A strict-correlation bound on the ground state of two dipoles hopping on 12 sites of a triangular lattice

A finite lattice model has two spin-polarized fermionic dipoles, at most one per site. Along two unit vectors at 60°, the sites are A (3,0), B (3,1), C (2,2), D (2,3), E (3,3), F (0,4), G (1,4), H (2,4), J (3,4), K (1,5), L (0,6), M (1,6):

    A
     B
    C
     D E
  F G H J
     K
    L M

The dipolar pair energy 200/r³ is rounded to w = 200, 38, 25, 11, 7, 5, 4, 3, 2, 1, 1 at squared distances r² = 1, 3, 4, 7, 9, 12, 13, 16, 19, 27, 28. An attraction −w to each of F and G (−290 on the site itself) gives the rounded site energies v = A −9, B −18, C −63, D −238, E −49, F −490, G −490, H −225, J −32, K −238, L −63, M −36. With n_i counting the particles on site i, the Hamiltonian is Ĥ = T + Σ v_i n_i + W, where W is the total repulsion and T hops with amplitude −t = −30 along the bonds AB, BC, CD, DE, DG, DH, EH, EJ, FG, GH, GK, HJ, HK, KL, KM, LM. E₀ is its lowest eigenvalue.

Bounds are rounded outwards (lower ones down, upper ones up). Gaps come from the printed numbers.

The pair energies are
    B   C   D   E  F   G   H   J   K   L   M
A 200  38  11   7  4   5   4   3   2   1   1
B     200  38  25  7  11  11   7   5   2   2
C         200  38 25  38  25  11  11   5   4
D             200 38 200 200  38  38  11  11
E                 11  38 200 200  25   7  11
F                    200  25   7  38  25  11
G                        200  25 200  38  25
H                            200 200  25  38
J                                 38  11  25
K                                    200 200
L                                        200

Upper bounds. Without hopping, the best configuration (list of occupied sites) is FG, with repulsion 200 and site energy −980, so E₀ ≤ −780. A trial vector from diagonalizing 66 states gives E₀ ≤ −817.12, with ⟨n⟩ = A 1×10⁻⁷, B 1×10⁻⁵, C 0.001, D 0.10, E 0.01, F 0.99, G 0.65, H 0.14, J 0.002, K 0.09, L 0.001, M 0.001 (rounding makes them total 1.99). Gaps are relative to the 37.12 that hopping gains.

Lower bounds. For any potential u, Ĥ = (T + Σ (v_i + u_i) n_i) + (W − Σ u_i n_i). The first part describes free fermions, and is at least the sum of its lowest filled levels, which are rounded down here. The second is classical, and is at least its minimum over the 66 configurations.
1. Take u = 0. The filled levels sum to −525.97 − 466.39 = −992.36. The classical minimum is 1, at AL (tied with AM). So E₀ ≥ −991.36 (gap 469%).
2. Take u = −v, which leaves bare hopping. The filled levels sum to −102.75 − 59.31 = −162.06. The classical minimum is 200 − 980 = −780, at FG. So E₀ ≥ −942.06 (gap 337%).
3. Take the mean field of the trial occupations, Σ_{j≠i} w_ij ⟨n_j⟩, rounded and shifted: u = (0, 11, 65, 192, 77, 132, 256, 186, 51, 191, 63, 43). The filled levels sum to −365.41 − 244.16 = −609.57. The classical minimum is 38 − 383 = −345, at DK. So E₀ ≥ −954.57 (gap 370%).
4. Maximize over u, which is Kohn–Sham theory with the strictly correlated functional, and round: u = (0, 9, 36, 97, 36, 198, 259, 84, 23, 97, 36, 23). The filled levels sum to −308.51 − 253.25 = −561.76. The classical minimum is 11 − 268 = −257, at BG (tied with 9 others). So E₀ ≥ −818.76 (gap 4.4%).

Before u is rounded, mixtures of the free ground states and of the classical minima share one density, A ≈0, B ≈0, C 0.002, D 0.11, E 0.01, F 0.98, G 0.64, H 0.16, J 0.004, K 0.10, L 0.002, M 0.002 (uncertified; rounding makes them total 2.01). The determinant of the filled levels is itself a trial state, with energy at most −816.1. The gap of 1.64 has two sources: the trial vector lies 0.59 above step 4's sum of levels and 1.05 above its classical minimum. Eight of the vector's likeliest configurations are
configuration | repulsion W | Σu | W − Σu above its minimum | probability
FG | 200 | 457 | 0 | 0.648
FH | 25 | 282 | 0 | 0.142
DF | 38 | 295 | 0 | 0.099
FK | 38 | 295 | 0 | 0.093
EF | 11 | 234 | 34 | 0.0061
GH | 200 | 343 | 114 | 0.0023
FJ | 7 | 221 | 43 | 0.0021
DG | 200 | 356 | 101 | 0.0016

Changing the hopping, with u optimized anew and each gap relative to that hopping's gain:
t | E₀ ≥, with u = 0 | E₀ ≥, best u | E₀ ≤ | gap
5 | −979.4 | −780.89622 | −780.89492 | 0.15%
10 | −980.3 | −783.8317 | −783.8078 | 0.63%
30 | −991.4 | −818.76 | −817.12 | 4.4%
50 | −1016.9 | −879.20 | −873.34 | 6.3%
100 | −1147.1 | −1066.18 | −1049.07 | 6.4%
300 | −2008.6 | −1981.74 | −1937.81 | 3.8%